Bottom of the lowest band, from local energies, in a simple cubic lattice with space group Pm3̄m

A particle in the infinite continuum has H = −∇² + V, where

V = −1.5 C₁ + 0.6 C₂ − C₃
C₁ = cos x + cos y + cos z
C₂ = cos(x + y) + cos(x − y) + cyclic
C₃ = cos 2x cos y + cos 2x cos z + cyclic

Lengths are in units of a/2π and energies of (2πħ/a)²/2m, for a cube of side a. Reciprocal vectors G = (h, j, l) have integer entries, and |G|² = h² + j² + l². Bound the least energy E₀, which is measured from V's mean. “+ cyclic” adds the two images, under x → y → z → x, of all the terms before it in its sum.

Bounds are rounded outwards (lower ones down, upper ones up). Percentages come from the printed numbers.

Term by term V ≥ −(1.5×3 + 0.6×6 + 1×6) = −14.1, and subdividing the cell proves V ≥ v = −6.91. To improve on E₀ ≥ −6.91, write H = (∇ + ∇S)†·(∇ + ∇S) + ε, with S real and periodic. Here ε = V + ∇²S − |∇S|² is the local energy of exp(−S). The first term is nonnegative and annihilates exp(−S), so min ε ≤ E₀ ≤ max ε (Barta).

Build S from C₁, C₂ and C₃. Each symmetrized wave C below has −∇²C = tC, so its coefficient in ∇Cᵢ·∇Cⱼ is that in CᵢCⱼ times (tᵢ + tⱼ − t)/2.

wave | t | size at most
C₁ | 1 | 3
C₂ | 2 | 6
C₃ | 5 | 6
C₄ = cos x cos y cos z | 3 | 1
C₅ = cos 2x + cos 2y + cos 2z | 4 | 3
C₆ = cos 2x cos y cos z + cyclic | 6 | 3
C₇ = cos(2x + 2y) + cos(2x − 2y) + cyclic | 8 | 6
C₈ = cos 3x + cos 3y + cos 3z | 9 | 3
C₉ = cos 2x cos 2y cos z + cyclic | 9 | 3
C₁₀ = cos 3x cos y + cos 3x cos z + cyclic | 10 | 6
C₁₁ = cos 3x cos y cos z + cyclic | 11 | 3
C₁₂ = cos 2x cos 2y cos 2z | 12 | 1
C₁₃ = cos 3x cos 2y + cos 3x cos 2z + cyclic | 13 | 6
C₁₄ = cos 3x cos 2y cos z + cos 3x cos y cos 2z + cyclic | 14 | 6
C₁₅ = cos 4x + cos 4y + cos 4z | 16 | 3
C₁₆ = cos 4x cos y cos z + cyclic | 18 | 3
C₁₇ = cos(3x + 3y) + cos(3x − 3y) + cyclic | 18 | 6
C₁₈ = cos 4x cos 2y + cos 4x cos 2z + cyclic | 20 | 6

C₁² = 3/2 + C₂ + (1/2) C₅, so |∇C₁|² = 3/2 − (1/2) C₅
C₁C₂ = 2 C₁ + 6 C₄ + C₃, so ∇C₁·∇C₂ = 2 C₁ − C₃
C₁C₃ = (1/2) C₂ + C₅ + 2 C₆ + (1/2) C₇ + (1/2) C₁₀, so ∇C₁·∇C₃ = C₂ + C₅ − (1/2) C₇ − C₁₀
C₂² = 3 + 2 C₂ + 2 C₅ + 4 C₆ + (1/2) C₇, so |∇C₂|² = 6 + 2 C₂ − 4 C₆ − C₇
C₂C₃ = C₁ + 6 C₄ + (3/2) C₃ + C₈ + 2 C₉ + 2 C₁₁ + (1/2) C₁₃, so ∇C₂·∇C₃ = 3 C₁ + 12 C₄ + (3/2) C₃ − C₈ − 2 C₉ − 4 C₁₁ − (3/2) C₁₃
C₃² = 3/2 + (3/4) C₂ + (1/2) C₅ + 2 C₆ + (1/2) C₇ + (1/2) C₁₀ + 3 C₁₂ + C₁₄ + (1/2) C₁₅ + C₁₆ + (1/4) C₁₇ + (1/4) C₁₈, so |∇C₃|² = 15/2 + 3 C₂ + (3/2) C₅ + 4 C₆ + (1/2) C₇ − 3 C₁₂ − 2 C₁₄ − (3/2) C₁₅ − 4 C₁₆ − C₁₇ − (5/4) C₁₈

For S = s₁C₁ + s₂C₂ + s₃C₃, ε has mean −1.5 s₁² − 6 s₂² − 7.5 s₃², and its terms include C₁ times −1.5 − s₁ − 4 s₁s₂ − 6 s₂s₃, C₂ times 0.6 − 2 s₂ − 2 s₁s₃ − 2 s₂² − 3 s₃² and C₃ times −1 − 5 s₃ + 2 s₁s₂ − 3 s₂s₃.

The coefficients −1.5, 0.3 and −0.2 would make ∇²S cancel V. Tuned for a term-by-term estimate, S = −0.69 C₁ + 0.14 C₂ − 0.15 C₃ gives
ε = −1.0005 − 0.2976 C₁ + 0.0063 C₂ − 0.3802 C₃ + 0.504 C₄ − 0.0027 C₅ − 0.0116 C₆ + 0.11185 C₇ − 0.042 C₈ − 0.084 C₉ + 0.207 C₁₀ − 0.168 C₁₁ + 0.0675 C₁₂ − 0.063 C₁₃ + 0.045 C₁₄ + 0.03375 C₁₅ + 0.09 C₁₆ + 0.0225 C₁₇ + 0.028125 C₁₈.
The waves add up to at most 7.945 in size, so E₀ ≥ −8.95, which is no better than v.

Tuned for the true minimum, S = −0.83 C₁ + 0.11 C₂ − 0.13 C₃ gives
ε = −1.2327 − 0.219 C₁ + 0.0893 C₂ − 0.4897 C₃ + 0.3432 C₄ + 0.1033 C₅ − 0.0192 C₆ + 0.11155 C₇ − 0.0286 C₈ − 0.0572 C₉ + 0.2158 C₁₀ − 0.1144 C₁₁ + 0.0507 C₁₂ − 0.0429 C₁₃ + 0.0338 C₁₄ + 0.02535 C₁₅ + 0.0676 C₁₆ + 0.0169 C₁₇ + 0.021125 C₁₈.
At (π, π/2, π/2), ε ≈ −2.24, and subdivision proves −2.35 ≤ ε ≤ 6.4 everywhere.

Since min ε is concave in S, it can be maximized numerically, and then proved by subdivision. The listed waves join S in order of their terms' sizes in the last ε above. The shortfall is measured from the upper end of −1.7839 ≤ E₀ ≤ −1.7838, which Ritz's method and a Schur complement give in 848 fully symmetric functions (the ground state is positive, so it has that symmetry).

waves in S | rounded coefficients of C₁, C₂, C₃ | E₀ ≥ | relative shortfall | time
C₁, C₂ and C₃ | −0.84, 0.11, −0.13 | −2.332 | 31% | 0.5 s
+ C₇, C₁₀ | −0.84, 0.087, −0.17 | −1.943 | 8.9% | 0.4 s
+ C₄, C₅, C₁₁ | −0.84, 0.075, −0.19 | −1.893 | 6.1% | 0.4 s
+ C₉, C₁₃, C₁₄, C₁₆, C₁₈ | −0.85, 0.069, −0.19 | −1.879 | 5.3% | 0.6 s
+ C₆, C₈, C₁₂, C₁₅, C₁₇ | −0.89, 0.066, −0.15 | −1.866 | 4.6% | 0.7 s

Add one wave to C₁, C₂ and C₃ and optimize again, for six of the 15 others. C₇ with a rounded coefficient of 0.0048 gives E₀ ≥ −2.315 (removing 3.1% of the shortfall), C₁₀ with 0.016 gives −2.054 (51%), C₁₁ with 0.037 gives −2.172 (29%) and C₁₃ with 0.0058 gives −2.253 (14%). C₄ and C₅ each remove little or nothing.

Second-order perturbation theory gives −1.5²×(3/2)/1 − 0.6²×3/2 − 1²×(3/2)/5 ≈ −4.215, which is provably too low, by about 136% of |E₀|.